Bounds on the magnetization of the ionic Hubbard model on the dimerized chain at n = 11/8

Spin-½ electrons move on an infinite one-dimensional lattice with sites A and B in each cell. Each cell's bonds, with the far end's cell offset in brackets, are of two types:
  α (strong): A–B, with t = 1
  β (weak): B–A(1), with t = 0.5
Each site has two bonds.

  H = −Σ_bonds t T_ij + Σ_sites [U d_i + ε n_i],

with T_ij = Σ_σ (c†_iσ c_jσ + h.c.), n_i = n_i↑ + n_i↓ and d_i = n_i↑ n_i↓. Here U = 16; ε = −1 on A; ε = 1 on B. There are n = 11/8 electrons per site, or 11/4 per cell. Let m be twice the total Sᶻ per site, and e(m) the lowest energy per site at that m. How large can m be in a ground state, with and without a field term −b m?

Bounds are rounded outwards (lower ones down, upper ones up), and the lines' intercepts down. Percentages come from the printed numbers, and the percentage of saturation is rounded up.

Lower bounds come from Anderson's argument. In a symmetry-averaged state equivalent terms have equal means, so one cell of H − μ Σ n_i − 2bSᶻ has the same mean as any cluster operator h with the same total coefficient for each type of term. That mean is at least the lowest level of h over all particle numbers. The coefficients are optimized on the sites A0 B0 A1 B1, and then on A0 B0 A1 B1 A2 B2 A3, there with T_ij and S_i·S_j allowed on further pairs (S_i the spin at i), in 5 s a point. Sites are named by position, so B1 is site B of cell 1. Upper bounds are from matrix-product states of bond dimension up to 56. The gap between the two is given relative to the energy 0.2622 that the lowest trial state gains over uncorrelated sites, filled at random so as to minimize just the on-site terms. These have energy 5.6250.

At m = 1/8, with sites numbered from 1 as listed, the coefficients on four sites, at μ = 15.11 and b = 0.02, round to
  h = −0.65 T_12 − 0.35 T_34 − 0.5 T_23 + 8.32 d_1 + 7.68 d_3 + 13.17 d_2 + 2.83 d_4 − 8.37 n_1 − 7.74 n_3 − 11.73 n_2 − 2.38 n_4 + 0.02 Sᶻ_1 − 0.06 Sᶻ_3 − 0.03 Sᶻ_2 − 0.01 Sᶻ_4.
With 0, 1, 2, … electrons the lowest levels are about 0.00, −11.92, −20.35, −28.08, −30.54, −30.877, −30.876, −30.26, −28.44. The proved minimum gives e ≥ [−30.8766 + 15.11 × 2.75 + 0.02 × 0.25]/2 ≥ 5.3404. A separate certificate, not shown, has less rounded coefficients, and its own minimum over all particle numbers gives 5.3407.

At m = 1/2, the coefficients on four sites, at μ = 14.98 and b = 0.16, round to
  h = −0.8 T_12 − 0.2 T_34 − 0.5 T_23 + 10.27 d_1 + 5.73 d_3 + 13.85 d_2 + 2.15 d_4 − 10.2 n_1 − 5.78 n_3 − 12.08 n_2 − 1.9 n_4 − 0.18 Sᶻ_1 − 0.14 Sᶻ_3 − 0.29 Sᶻ_2 − 0.03 Sᶻ_4.
The levels are about 0.00, −12.55, −22.55, −28.39, −30.31, −30.606, −30.606, −30.24, −27.92. The proved minimum gives e ≥ [−30.6061 + 14.98 × 2.75 + 0.16]/2 ≥ 5.3744. A separate certificate with less rounded coefficients gives 5.3749.

The table's other lower bounds, including all those on 7 sites, come from separate certificates that are not shown. Unless stated otherwise, what follows uses the better lower bound in each row. Full polarization is m = 5/8. Each certificate holds at every m, as a line of slope b below e(m).
m | lower bound, 4 sites | lower bound, 7 sites | upper bound | gap | the better bound's line
0 | 5.3395 | 5.3532 | 5.3628 | 3.7% | 5.3532
1/8 | 5.3407 | 5.3554 | 5.3642 | 3.4% | 5.3516 + 0.03m
1/4 | 5.3446 | 5.3599 | 5.3678 | 3.0% | 5.3494 + 0.042m
3/8 | 5.3545 | 5.3667 | 5.3724 | 2.2% | 5.3318 + 0.093m
1/2 | 5.3749 | 5.3827 | 5.3885 | 2.2% | 5.3157 + 0.134m
5/8 | 5.3953 | 5.3996 | 5.4049 | 2.0% | –
At full polarization any large enough b will do, so no line is listed.

Without a field, no line may lie above a trial energy at the ground state's m. Here the state with m = 0 reaches 5.3628, so m ≤ (5.3628 − 5.3494)/0.042 ≤ 0.32. That is 52% of saturation at most. By convexity and spin reversal e(0) is the minimum, so full polarization costs at least 5.3996 − 5.3628 = 0.0368 and at most 5.4049 − 5.3532 = 0.0517 per site. To beat the state with m = 3/8, saturation needs b ≥ (5.3996 − 5.3724)/0.25 ≥ 0.108.

In a field, m minimizes e − bm. A line a + sm and a trial value Φ of e − bm then require a + (s − b)m ≤ Φ.
  At b = 0.02 the state with m = 1/8 reaches 5.3617, so m ≤ (5.3617 − 5.3157)/(0.134 − 0.02) ≤ 0.41.
  At b = 0.06 the state with m = 3/8 reaches 5.3499, so m ≥ (5.3499 − 5.3516)/(0.03 − 0.06) ≥ 0.05 and m ≤ (5.3499 − 5.3157)/(0.134 − 0.06) ≤ 0.47.
  At b = 0.08 the state with m = 3/8 reaches 5.3424, so m ≥ (5.3424 − 5.3494)/(0.042 − 0.08) ≥ 0.18 and m ≤ (5.3424 − 5.3157)/(0.134 − 0.08) ≤ 0.50.
  At b = 0.1 the state with m = 3/8 reaches 5.3349, so m ≥ (5.3349 − 5.3494)/(0.042 − 0.1) ≥ 0.25 and m ≤ (5.3349 − 5.3157)/(0.134 − 0.1) ≤ 0.57.

Convexity also brackets the field that holds a given m between chords (lower limits under 0.01 are left out):
  m = 1/8: b ≤ (5.3724 − 5.3554)/0.25 ≤ 0.07
  m = 1/4: b ≤ (5.3724 − 5.3599)/0.125 ≤ 0.10
  m = 3/8: b ≥ (5.3667 − 5.3628)/0.375 ≥ 0.01 and b ≤ (5.4049 − 5.3667)/0.25 ≤ 0.16
  m = 1/2: b ≥ (5.3827 − 5.3724)/0.125 ≥ 0.08 and b ≤ (5.4049 − 5.3827)/0.125 ≤ 0.18